A few dressed operators in place of all of T1 and T2: 8 electrons in 7 orbitals of the anion C=C([CH2-])C#CO with its C2–C3 bond stretched to 2.75 Å

The anion C₅H₅O⁻ (SMILES C=C([CH2-])C#CO, with its heavy atoms numbered from the left), with its C2–C3 bond stretched from 1.38 to 2.75 Å. Bond lengths in Å: C1–C2 1.38; C2–C4 1.43. We keep 8 electrons in 7 atom-centred combinations of RHF/6-31G* orbitals, and freeze the other 36. They are 1 = sp(C2→C4), 2 = sp(C4→C2), 3 = sp(C2), 4 = p(C1), 5 = p(C2), 6 = sp(C3), 7 = p(C3).

H = Σ h_pq E_pq + ½ Σ (pq|rs)(E_pq E_rs − δ_qr E_ps), where E_pq = a_p†a_q + b_p†b_q, and a and b annihilate up and down electrons. Our bounds are for this finite model, defined by these rounded integrals, with h_pq = h_qp, (pq|rs) = (qp|rs) = (rs|pq) and all others zero. Repulsion integrals under 3 were replaced by their mean field. All energies are in millihartree.
h11 = −2842, h22 = −2455, h33 = −2738, h44 = −1847, h55 = −2621, h66 = −2061, h77 = −1843, h12 = −524, h13 = −111, h15 = −1, h16 = 8, h17 = −5, h23 = −87, h24 = −2, h25 = 4, h26 = −11, h27 = 8, h34 = 6, h35 = −20, h36 = −37, h37 = 26, h45 = −87, h46 = 3, h47 = 2, h56 = −9, h57 = −5, h67 = 118
(11|11) = 840, (11|22) = 537, (11|33) = 555, (11|44) = 315, (11|55) = 617, (11|66) = 205, (11|77) = 189, (22|22) = 839, (22|33) = 369, (22|44) = 251, (22|55) = 396, (22|66) = 172, (22|77) = 161, (33|33) = 604, (33|44) = 283, (33|55) = 526, (33|66) = 253, (33|77) = 232, (44|44) = 559, (44|55) = 324, (44|66) = 149, (44|77) = 141, (55|55) = 610, (55|66) = 210, (55|77) = 193, (66|66) = 640, (66|77) = 533, (77|77) = 602
(12|12) = 15, (13|13) = 49, (15|15) = 63, (23|23) = 15, (24|24) = 3, (25|25) = 3, (35|35) = 61, (37|37) = 3, (45|45) = 7, (67|67) = 62
(11|12) = 8, (11|13) = 34, (11|16) = 4, (11|17) = −4, (11|36) = −7, (11|37) = 6, (11|45) = −23, (11|56) = −4, (11|57) = −3, (11|67) = −16, (22|12) = 16, (22|13) = 27, (22|23) = −43, (22|25) = −3, (22|26) = −4, (22|27) = 3, (22|36) = −4, (22|45) = −9, (22|67) = −10, (33|12) = −14, (33|13) = 19, (33|15) = −3, (33|23) = 24, (33|37) = 3, (33|45) = −20, (33|67) = −25, (44|12) = −4, (44|13) = −20, (44|36) = −3, (44|45) = −13, (44|67) = −8, (55|12) = −10, (55|13) = 14, (55|15) = 3, (55|23) = 11, (55|35) = 7, (55|36) = −4, (55|37) = 4, (55|45) = −17, (55|56) = −4, (55|57) = −3, (55|67) = −16, (66|12) = −3, (66|13) = 3, (66|23) = 11, (66|35) = 9, (66|37) = 10, (66|45) = −3, (66|67) = −6, (77|12) = −3, (77|23) = 10, (77|37) = 15, (77|67) = −19
(12|13) = 6, (12|23) = −4, (13|45) = −5, (14|15) = −5, (14|35) = −5, (15|24) = 4, (15|34) = −6, (15|35) = 30, (25|35) = 4, (34|35) = −7

Can we bound the energy E of the lowest singlet to within 1.5 with a few well-chosen sums of cubic operators? The variational 2-RDM (two-electron reduced density matrix) lower bound, or bootstrap, is a semidefinite program. Its unknowns are the one- and two-body moments (expectation values), and it minimizes ⟨H⟩ under conditions that the true state meets. The moments that it finds, the minimizer, need not be those of any state. They can be taken real, and averaged over spin rotations. We start with the sum rules ⟨N⟩ = 8, ⟨E_pq N⟩ = 8⟨E_pq⟩ and ⟨S²⟩ = 0, and with ⟨O†O⟩ ≥ 0 for every O that removes two electrons (the P condition), adds two (Q) or moves one (G). The three-index conditions T1 and T2 are large, so we impose them only on a few chosen operators, such as eigenvectors of their matrices at the current minimizer. Each can give a separate inequality, or a row of a small matrix, which covers their combinations too. At each step we try further conditions, shortlist them by their results, and from that list keep the cheapest that meets the target, or else the cheapest that gains at least two thirds as much as the best.

For orbital 1, say, α1 = a1†a1, β1 = b1†b1, α1′ = 1 − α1, n1 = E11, m1 = 2 − n1, q1 = n1 − 1, S1 is its spin, and z1, s1 and d1 project on zero, single and double occupation. A configuration lists the number of electrons in each orbital. The upper bound comes from a trial state, here the lowest singlet eigenvector, at −11188.78. Its main configurations, with their weights rounded down, are 1121120 25.0%, 0221120 13.7%, 1122020 12.8%, 1111121 7.6%, 2021120 6.6%, 0222020 6.0%. Numbers are computed in floating point unless they are called proved. Proved bounds are rounded outwards. Unproved energies and gains can be off by 1 in their last digit, as we round them so that they add up. Working uses the printed numbers, an expectation value given without working uses the unrounded moments, and a 0 may be a small number rounded.

Step 1. P, Q and G give −11201.12, which leaves a gap of 12.34. We show a few of the moments, rounded, in units of 10⁻³. We mostly pick ones that differ a lot from the trial state's, or that a test below depends on.
moment | meaning | trial state | minimizer
m3 | holes in sp(C2) | 213 | 294
n7 | electrons in p(C3) | 308 | 396
m3m6 | holes in sp(C2) times holes in sp(C3) | 8 | 54
S3·S5 | spin correlation of sp(C2) and p(C2) | 14 | 32
S3·S7 | spin correlation of sp(C2) and p(C3) | −147 | −206
E13 | an electron from sp(C2) to sp(C2→C4) | −2 | 9
E53² | a pair from sp(C2) to p(C2) | −44 | −70
Against the trial state, the minimizer changes the terms of H that move no electrons by −19.2. Among the others, it saves most on moving an electron from sp(C2) to sp(C2→C4) (−2.2), then a pair from sp(C2) to p(C2) (−1.6), then an electron from sp(C2) to sp(C3) (−1.5).

Erdahl's T1 condition is ⟨O†O + OO†⟩ ≥ 0 for any sum O of products of three annihilators. The three-body terms cancel. T2 is like T1, but for products of a creator followed by two annihilators.
We count one eigenvector for each spin multiplet, and mark the quartets with a star. T1's lowest eigenvalues are −21, −19, −13, −12, −9.4, −7.2, −6.3, −5.4, −5.3, −4.4, −4.0, −3.5, −3.2. T2's lowest eigenvalues are −27, −27, −24, −22, −20*, −20, −20, −18, −16*, −16, −15*, −15, −14*.

To find the numbered tests, we scan thousands of simple three-index inequalities at the minimizer, and pick a few that it breaks, favouring short ones with a large estimated gain.

(1) This tests a diagonal element of T2 on sp(C2), sp(C3) and p(C3), with u = b3†a6a7, writing (u,v) for ⟨u†v + vu†⟩.
(u,u) = ⟨β3′α6α7 + β3α6′α7′⟩ = ⟨½ m6 − ¼ m3m6 + ¼ m3n7 − ¼ m6n7 + ⅓ S3·S6 + ⅓ S3·S7 + ⅓ S6·S7⟩ = ½(120) − ¼(54) + ¼(295) − ¼(229) + ⅓(−19) + ⅓(−206) + ⅓(−1) ≈ −12.3, which is impossible. The trial state gives 2.7. Mixing in 12.3/15 ≈ 82% of the trial state would repair it, so alone it can close at most that much of the gap.

T2′ extends T2 by letting each of its two squares add its own single annihilators, on any of the same orbitals, to O. Three sets in braces give the orbitals for each of O's three factors. Eigenvectors halfway to the trial state are taken at the mean of its moments and the minimizer's.
A condition's cost is its number of Lagrange multipliers: one for an equation or inequality, and r(r + 1)/2 for each spin block with r rows, which makes 3724 for P, Q and G. Its gain is the rise in the bound when we add it and solve again.
To search for good orbitals for a type of condition, we estimate the gains of many choices, solve with up to three of the most promising, and list the best. Other candidates may just take the orbitals of a numbered test. In all we solve with 13 conditions, and list 11.
condition | cost | gain
lowest T2 eigenvector | 1 | 1.04
(1) alone | 1 | 1.47
11 lowest T1 eigenvectors as separate inequalities | 11 | 3.28
11 lowest T2 eigenvectors as separate inequalities | 11 | 2.80
11 lowest T2 eigenvectors as one matrix | 42 | 3.34
11 lowest T2 eigenvectors halfway to the trial state as one matrix | 42 | 4.20
11 lowest T1 eigenvectors halfway to the trial state as one matrix | 56 | 5.10
11 lowest T1 eigenvectors as one matrix | 66 | 4.29
T2 on {3,7}†{4,6}{5,7} | 172 | 2.11
22 lowest T1 eigenvectors as one matrix | 181 | 4.92
T2′ on the commutators [H, a_p] | 231 | 0.00
We keep the 11 lowest T2 eigenvectors halfway to the trial state as one matrix, and the gap falls to 8.14.

Step 2. The unit is now 10⁻⁴.
moment | meaning | trial state | minimizer
d7 | p(C3) doubly occupied | 528 | 426
m3 | holes in sp(C2) | 2134 | 2588
m6n7 | holes in sp(C3) times electrons in p(C3) | 1964 | 2112
S3·S7 | spin correlation of sp(C2) and p(C3) | −1474 | −1787
E13 | an electron from sp(C2) to sp(C2→C4) | −19 | 38

T1's lowest eigenvalues are −105, −79, −63, −60, −54, −53, −52, −41, −35, −30, −26, −26*, −25. T2's lowest eigenvalues are −117, −105, −97, −91, −84*, −83, −79, −73, −69, −67, −66*, −66, −64. The lowest eigenvector of T2 begins 0.32 a7†b4a4 + 0.30 b5†b5b3 − 0.28 a7†b5a5 − 0.26 a7†a7b3 − 0.26 b7†b7b3. These terms carry 41% of its weight, and on their own give ⟨O†O + OO†⟩ = 460, so the small terms are what makes it negative.

(2) This tests a diagonal element of T1 on sp(C3) and p(C3), with u = a6a7b7.
(u,u) = ⟨α6α7β7 + α6′α7′β7′⟩ = ⟨½ m6 + d7 − ½ m6n7⟩ = ½(1137) + 426 − ½(2112) = −61.5, which is impossible. The trial state gives 48.

We solve with 12 conditions, and list 10.
condition | cost | gain
T1 on {6}{7}{7} | 1 | 0.35
11 lowest T1 eigenvectors as separate inequalities | 11 | 1.38
11 lowest T2 eigenvectors as separate inequalities | 11 | 0.95
22 lowest T1 eigenvectors as separate inequalities | 22 | 1.42
11 lowest T2 eigenvectors as one matrix | 48 | 1.31
11 lowest T2 eigenvectors halfway to the trial state as one matrix | 48 | 1.79
11 lowest T1 eigenvectors halfway to the trial state as one matrix | 56 | 2.61
11 lowest T1 eigenvectors as one matrix | 66 | 1.98
11 lowest T2 eigenvectors in one matrix with those kept | 168 | 1.67
T1 on {2}{1,3,4,5}{1,2,3,4,5} | 231 | 1.34
We keep the 11 lowest T2 eigenvectors halfway to the trial state as one matrix, and the gap falls to 6.35.

Step 3.
moment | meaning | trial state | minimizer
d7 | p(C3) doubly occupied | 528 | 457
m3 | holes in sp(C2) | 2134 | 2481
m6n7 | holes in sp(C3) times electrons in p(C3) | 1964 | 2085
S4·S7 | spin correlation of p(C1) and p(C3) | 129 | 39
E13 | an electron from sp(C2) to sp(C2→C4) | −19 | 29

T1's lowest eigenvalues are −78, −58, −40, −37, −31, −30, −30*, −29, −24, −24, −23*, −21, −21. T2's lowest eigenvalues are −71, −65, −64, −61*, −59, −55, −54*, −53, −51, −50, −49, −46*, −46. The lowest eigenvector of T1 begins 0.96 b7a7b6 + 0.09 a7b6b3 − 0.08 b7b6a6 − 0.08 b6b5a3 − 0.08 b7b6a3. These terms carry 95% of its weight, and on their own give ⟨O†O + OO†⟩ = −34.

(3) This tests the amplitude for moving an electron from sp(C3) to p(C3) with the T1 operators u = a6a7b7, v = a3a6b7 and w = a6b6a7.
(u,u) = ⟨α6α7β7 + α6′α7′β7′⟩ = ⟨½ m6 + d7 − ½ m6n7⟩ = −33, which is already impossible
(v,v) = ⟨α3α6β7 + α3′α6′β7′⟩ = ⟨½ n7 + ¼ m3m6 − ¼ m3n7 − ¼ m6n7 + ⅓ S3·S6 − ⅓ S3·S7 − ⅓ S6·S7⟩ = 1171
(w,w) = ⟨α6β6α7 + α6′β6′α7′⟩ = ⟨½ n7 + z6 − ½ m6n7⟩ = 1115
(u,v) = ⟨a7†a3α6′ − a7†a3β7⟩ = ⟨−½ E73n7 + ⅙ E73m6 + ⅙ E76E63⟩ = 119
(u,w) = ⟨b7†b6α6′ − b7†b6α7⟩ = ⟨−½ E76n7 + ½ E76m6⟩ = 132
(v,w) = ⟨a7†b6†b7a3⟩ = ⟨⅙ E63n7 + ⅓ E73E67⟩ = −52
For O = 8u − v − w, (O,O) = 64(−33) + 1171 + 1115 − 16(119) − 16(132) + 2(−52) = −3946, which is impossible. The trial state gives 642.

We solve with 12 conditions, and list 10.
condition | cost | gain
(3) with any coefficients | 6 | 0.36
11 lowest T1 eigenvectors as separate inequalities | 11 | 0.81
11 lowest T2 eigenvectors as separate inequalities | 11 | 0.46
22 lowest T1 eigenvectors as separate inequalities | 22 | 0.81
11 lowest T1 eigenvectors as one matrix | 48 | 1.15
11 lowest T1 eigenvectors halfway to the trial state as one matrix | 48 | 1.65
11 lowest T2 eigenvectors as one matrix | 48 | 0.77
T2 on {4,5}†{1,2}{1,2,3} | 157 | 0.36
22 lowest T2 eigenvectors as one matrix | 181 | 1.16
11 lowest T2 eigenvectors in one matrix with those kept | 379 | 1.47
We keep the 11 lowest T1 eigenvectors halfway to the trial state as one matrix, and the gap falls to 4.70.

Step 4.
moment | meaning | trial state | minimizer
S1·S5 | spin correlation of sp(C2→C4) and p(C2) | 107 | 175
S2·S5 | spin correlation of sp(C4→C2) and p(C2) | −115 | −185
S4·S6 | spin correlation of p(C1) and sp(C3) | −7 | −60
E13 | an electron from sp(C2) to sp(C2→C4) | −19 | 2
E73 | an electron from sp(C2) to p(C3) | −5562 | −5690
Against the trial state, the minimizer changes the terms of H that move no electrons by −6.4. Among the others, it saves most on moving an electron from sp(C2) to p(C3) (−1.7), then an electron from sp(C2) to sp(C2→C4) (−0.8).

T1's lowest eigenvalues are −39, −36, −34, −33, −29, −26, −21, −20, −19, −15, −14, −14*, −13*. T2's lowest eigenvalues are −61, −58, −55, −51, −51*, −49, −48, −46, −45, −44, −42, −40, −39. The lowest eigenvector of T2 begins 0.22 a4†b5a5 + 0.22 a7†b4a4 − 0.20 a6†a5b3 + 0.18 a6†b7a6 + 0.17 a6†b5a3. These terms carry 20% of its weight, and on their own give ⟨O†O + OO†⟩ = 650.

We solve with 11 conditions, and list 9.
condition | cost | gain
lowest T2 eigenvector | 1 | 0.18
11 lowest T1 eigenvectors as separate inequalities | 11 | 0.24
11 lowest T2 eigenvectors as separate inequalities | 11 | 0.26
11 lowest T2 eigenvectors as one matrix | 56 | 0.46
11 lowest T1 eigenvectors as one matrix | 66 | 0.42
22 lowest T1 eigenvectors as one matrix | 168 | 0.52
11 lowest T1 eigenvectors in one matrix with those kept | 213 | 0.74
T2 on {3,4,5,7}†{2}{1,2,3} | 246 | 0.03
11 lowest T2 eigenvectors in one matrix with those kept | 399 | 0.87
We keep the 11 lowest T1 eigenvectors in one matrix with those kept, and the gap falls to 3.96.

Step 5.
moment | meaning | trial state | minimizer
S1·S2 | spin correlation of sp(C2→C4) and sp(C4→C2) | −4142 | −4170
S1·S5 | spin correlation of sp(C2→C4) and p(C2) | 107 | 183
S2·S5 | spin correlation of sp(C4→C2) and p(C2) | −115 | −195
E13 | an electron from sp(C2) to sp(C2→C4) | −19 | 12
E73 | an electron from sp(C2) to p(C3) | −5562 | −5629

T1's lowest eigenvalues are −29, −24, −23, −20, −19, −17, −15, −14, −12*, −11, −9.7, −8.6, −7.3*. T2's lowest eigenvalues are −55, −52, −45, −44, −39, −38*, −37, −35, −34, −33*, −33, −32, −31. The lowest eigenvector of T2 begins 0.31 a7†b7a5 + 0.23 a6†b7a6 + 0.23 a3†b7a5 + 0.17 b3†b7b5 + 0.17 b7†b7b5. These terms carry 26% of its weight, and on their own give ⟨O†O + OO†⟩ = 738.

(4) This tests the amplitude for moving an electron from sp(C4→C2) to p(C3) with the T2 operators u = b1†a1a2, v = b1†a1a7 and w = b5†a2a5.
(u,u) = ⟨α1β1′α2 + α1′β1α2′⟩ = ⟨½ s1 + ⅔ S1·S2⟩ = ½(5579) + ⅔(−4170) = 9.5
(v,v) = ⟨α1β1′α7 + α1′β1α7′⟩ = ⟨½ s1 + ⅔ S1·S7⟩ = ½(5579) + ⅔(−44) ≈ 2760
(w,w) = ⟨α2α5β5′ + α2′α5′β5⟩ = ⟨½ s5 + ⅔ S2·S5⟩ = ½(6310) + ⅔(−195) = 3025
(u,v) = ⟨a7†a2α1 − a7†a2β1⟩ = ⟨−⅙ E72 − ⅙ E72q1 − ⅓ E12E71⟩ = −⅙(432) − ⅙(−294) − ⅓(337) ≈ −135
(u,w) = ⟨a1†b5†b1a5⟩ = ⟨−⅔ S1·S5⟩ = −⅔(183) = −122
(v,w) = 0
For O = 20u + v + w, (O,O) = 400(9.5) + 2760 + 3025 + 40(−135) + 40(−122) + 2(0) = −695, which is impossible. The trial state gives 2925. So alone it can close at most 695/3620 ≈ 19% of the gap.

condition | cost | gain
lowest T1 eigenvector | 1 | 0.07
lowest T2 eigenvector | 1 | 0.05
(4) alone | 1 | 0.01
11 lowest T1 eigenvectors as separate inequalities | 11 | 0.16
11 lowest T2 eigenvectors as separate inequalities | 11 | 0.21
11 lowest T2 eigenvectors as one matrix | 48 | 0.30
11 lowest T1 eigenvectors as one matrix | 56 | 0.21
T2 on {1,2}†{1,2}{4,5} | 172 | 0.03
11 lowest T2 eigenvectors in one matrix with those kept | 379 | 0.66
11 lowest T1 eigenvectors in one matrix with those kept | 471 | 0.50
We keep the 11 lowest T2 eigenvectors in one matrix with those kept, and the gap falls to 3.30.

Step 6.
moment | meaning | trial state | minimizer
S1·S4 | spin correlation of sp(C2→C4) and p(C1) | −112 | −185
S1·S5 | spin correlation of sp(C2→C4) and p(C2) | 107 | 182
S2·S5 | spin correlation of sp(C4→C2) and p(C2) | −115 | −194
E56 | an electron from sp(C3) to p(C2) | 460 | 588
E13² | a pair from sp(C2) to sp(C2→C4) | −150 | −238

T1's lowest eigenvalues are −24, −20, −16, −15, −14, −14*, −14, −11, −10, −8.7, −8.0*, −7.6*, −7.6. T2's lowest eigenvalues are −38, −36, −34, −32, −31, −29, −29, −28, −26, −26, −26*, −25, −25. The lowest eigenvector of T2 begins 0.26 a7†b7a5 + 0.21 b6†b7b6 + 0.20 a6†b7a6 + 0.15 b7†b7b5 + 0.15 a1†b5a5. These terms carry 20% of its weight, and on their own give ⟨O†O + OO†⟩ = 1771.

We solve with 11 conditions, and list 9.
condition | cost | gain
11 lowest T1 eigenvectors as separate inequalities | 11 | 0.10
11 lowest T2 eigenvectors as separate inequalities | 11 | 0.11
11 lowest T1 eigenvectors as one matrix | 48 | 0.15
11 lowest T1 eigenvectors halfway to the trial state as one matrix | 48 | 0.36
11 lowest T2 eigenvectors halfway to the trial state as one matrix | 48 | 0.32
11 lowest T2 eigenvectors as one matrix | 56 | 0.16
T1 on {1,2}{1,3,6}{2,3,6} | 181 | 0.13
11 lowest T1 eigenvectors in one matrix with those kept | 445 | 0.35
11 lowest T2 eigenvectors in one matrix with those kept | 702 | 0.36
We keep the 11 lowest T1 eigenvectors halfway to the trial state as one matrix, and the gap falls to 2.94.

We stop here, at our limit of six steps.

These six additions cost 778, and fall short of the target. Leaving out each addition in turn would lose 0.00, 0.00, 0.00, 0.79, 0.84 and 0.36. For comparison, P, Q and G would leave 3.30 with all of T1 at a cost of 6958, or 0.42 with all of T2′ at a cost of 74781.

For the conditions that we kept, the Lagrange multipliers write H as a constant plus terms with nonnegative expectation values (a sum-of-squares certificate, too long to print). Rounding them and the trial state, checking in exact arithmetic and rounding the result outwards proves −11191.72 ≤ E ≤ −11188.77.
Evaluating the certificate in the trial state shows where the remaining gap is, rounded so as to add up: 0.04 in P, 0.29 in Q, 0.94 in G, 0.01 in step 3's addition, 0.64 in step 4's addition, 0.87 in step 5's addition and 0.15 in step 6's addition. The other conditions have under 0.01 each.